Is there a complete gap above band 2 of a rectangular lattice with plane group pg?

An atom in the infinite continuum has H = −∇² + V with

V = −2 cos x + 2 sin x sin y + 1.5 sin 2x cos y.

The coordinates are the phases bᵢ·r of the cell's reciprocal basis, so ∇² = ∂x² + 2∂y², with energies in units of ħ²b₁²/2m. Reciprocal vectors G = (h, j) have integer entries, and |G|² = h² + 2j². Bound Δ = min E₃(k) − max E₂(k), over the whole Brillouin zone of the primitive cell.

Bounds are rounded outwards (lower ones down, upper ones up), and squared distances are rounded up. Percentages and bounds on Δ come from the printed numbers, unless marked “before rounding” or “by slope”.

Term by term V ≥ −(2×1 + 2×1 + 1.5×1) = −5.5, and subdividing the cell proves V ≥ v = −3.5. Treated as separate oscillators (uncertified), the wells give Δ ≈ 2.7.

well at (in units of π) | per primitive cell | V | curvatures κ | quanta √(2κ) | lowest level
(0.23, 1.23) | 2 | −3.49 | 3.52, 7.27 | 2.65, 3.81 | −0.26

Symmetry and time reversal leave 1/4 of the zone, a quadrilateral with corners Γ = (0, 0), X = (1/2, 0), Y = (0, 1/2) and S = (1/2, 1/2), where |k|² ≤ 3/4. Plane waves up to a cutoff give upper bounds. On the rest H(k) ≥ d(G) = (|G| − |k|max)² − 3.5. If every d exceeds 1, subtracting Σ V|G⟩⟨G|V/(d − 1) over them (Schur) gives a lower matrix, whose levels below 1 are lower bounds at every k. Where a coarse search puts the edges, the two matrices give:

G² up to | waves | least d | E₂ at Γ | E₃ at (1/2, 3/10)
4 | 11 | (√6 − 0.866)² − 3.5 ≈ −1.0 | ≤ −0.215, no lower bound | ≤ 0.856, no lower bound
11 | 27 | (√12 − 0.866)² − 3.5 ≈ 3.3 | [−0.374, −0.276] | [0.607, 0.668]
22 | 51 | (√24 − 0.866)² − 3.5 ≈ 12.8 | [−0.29534, −0.29502] | [0.6492, 0.6507]
44 | 101 | (√48 − 0.866)² − 3.5 ≈ 33.3 | [−0.295183, −0.295182] | [0.649764, 0.649766]

With 101 waves, the symmetry points and corners show that Δ ≤ 0.801 + 0.296 = 1.097:

k | levels for V = 0 | lower bands, roughly | E₂ | E₃
Γ | 0, 1 (×2) | −1.35 | [−0.296, −0.295] | [0.806, 0.807]
X | 1/4 (×2), 9/4 (×6) | −1.34 | [−0.325, −0.324] | [0.800, 0.801]
Y | 1/2 (×2), 3/2 (×4) | −0.93 | [−0.933, −0.932] | [0.897, 0.898]
S | 3/4 (×4) | −0.93 | [−0.930, −0.929] | [0.829, 0.830]

In between, use that H(k) − |k|² is affine in k. Cut the domain into six cells and freeze the two lowest states of each centre. Their top Ritz value is at least E₂ and convex in k, so the corners prove E₂ ≤ −0.135:

corners | top Ritz value there
Γ, (0, 1/4), (1/4, 1/4) | −0.135, −0.474, −0.450
Γ, X, (1/4, 1/4) | −0.159, −0.197, −0.379
(0, 1/4), Y, (1/4, 1/4) | −0.490, −0.864, −0.468
(1/4, 1/4), Y, S | −0.462, −0.828, −0.824
(1/4, 1/4), X, (1/2, 1/4) | −0.446, −0.170, −0.484
(1/4, 1/4), (1/2, 1/4), S | −0.472, −0.497, −0.858

For E₃, cut the domain afresh, and in each cell add to the lower matrix a large multiple of the projector on the centre's two lowest states. That has rank two, so the least eigenvalue μ is still at most E₃. For any point c, μ − |k − c|² is concave in k, so its least value at the corners bounds the whole cell. With rounded entries this gives E₃ ≥ 0.550:

corners | μ there | c | squared distance to c | least difference
Γ, (0, 1/4), (1/4, 1/4) | 0.670, 0.681, 0.642 | (0.14, 0.14) | 0.059, 0.044, 0.037 | 0.605
Γ, X, (1/4, 1/4) | 0.762, 0.759, 0.550 | (1/4, 1/4) | 0.188, 0.188, 0 | 0.550
(0, 1/4), Y, (1/4, 1/4) | 0.691, 0.838, 0.632 | (0.24, 0.25) | 0.058, 0.183, 0.001 | 0.631
(1/4, 1/4), Y, S | 0.619, 0.810, 0.739 | (0.3, 0.3) | 0.008, 0.170, 0.120 | 0.611
(1/4, 1/4), X, (1/2, 1/4) | 0.625, 0.671, 0.611 | (0.4, 0.19) | 0.030, 0.083, 0.018 | 0.588
(1/4, 1/4), (1/2, 1/4), S | 0.640, 0.618, 0.765 | (0.42, 0.25) | 0.029, 0.007, 0.132 | 0.611

Conversely, E₂ ≥ −0.2951827 at Γ and E₃ ≤ 0.6423644 at about (0.500, 0.255), found by the bisection below, so Δ ≤ 0.9375471. The slack is the distance to that, as a share of its size. Now bisect the worst cell repeatedly, each half keeping its parent's bound if that is better. Here the corner values and distances aren't rounded. For comparison, the last column uses only that √(E + 3.5) has slope at most 1 in k, with at least as many cells.

cells | max E₂ ≤ | min E₃ ≥ | Δ ≥ | slack | time | Δ ≥, by slope
2 + 2 | 0.164 | 0.335 | 0.171 | 82% | 33 ms | −2.707
6 + 6 | −0.135 | 0.550 | 0.685 | 27% | 0.1 s | −1.030
24 + 24 | −0.284 | 0.630 | 0.914 | 2.5% | 0.5 s | −0.021
100 + 100 | −0.2951778 | 0.6423633 | 0.9375411 | 0.00064% | 2.2 s | 0.537

So 0.9375411 ≤ Δ ≤ 0.9375471, and the gap is complete. Before rounding, the cutoff's uncertainty in the two levels behind the upper bound makes up 7.8% of this interval. Discarding the cells whose bounds rule them out puts the maximum within 0.013 of Γ and the minimum within 0.006 of (0.5, 0.255), up to symmetry, so the gap is indirect. The symmetry points and corners alone overestimate Δ by at least 0.8 + 0.295 − 0.9376 = 0.1574. The oscillator estimate is about 2.9 times the gap.

The same proof at other depths gives:

V scaled by | max E₂ | min E₃ | Δ
0.25 | [0.914, 0.915] | [0.850, 0.851] | [−0.065, −0.063]
0.5 | [0.620, 0.621] | [0.885, 0.887] | [0.264, 0.267]
0.75 | [0.204, 0.205] | [0.821, 0.823] | [0.616, 0.619]
1 | [−0.2951827, −0.2951778] | [0.6423633, 0.6423644] | [0.9375411, 0.9375471]

The gap opens between 0.25 and 0.5 times this depth.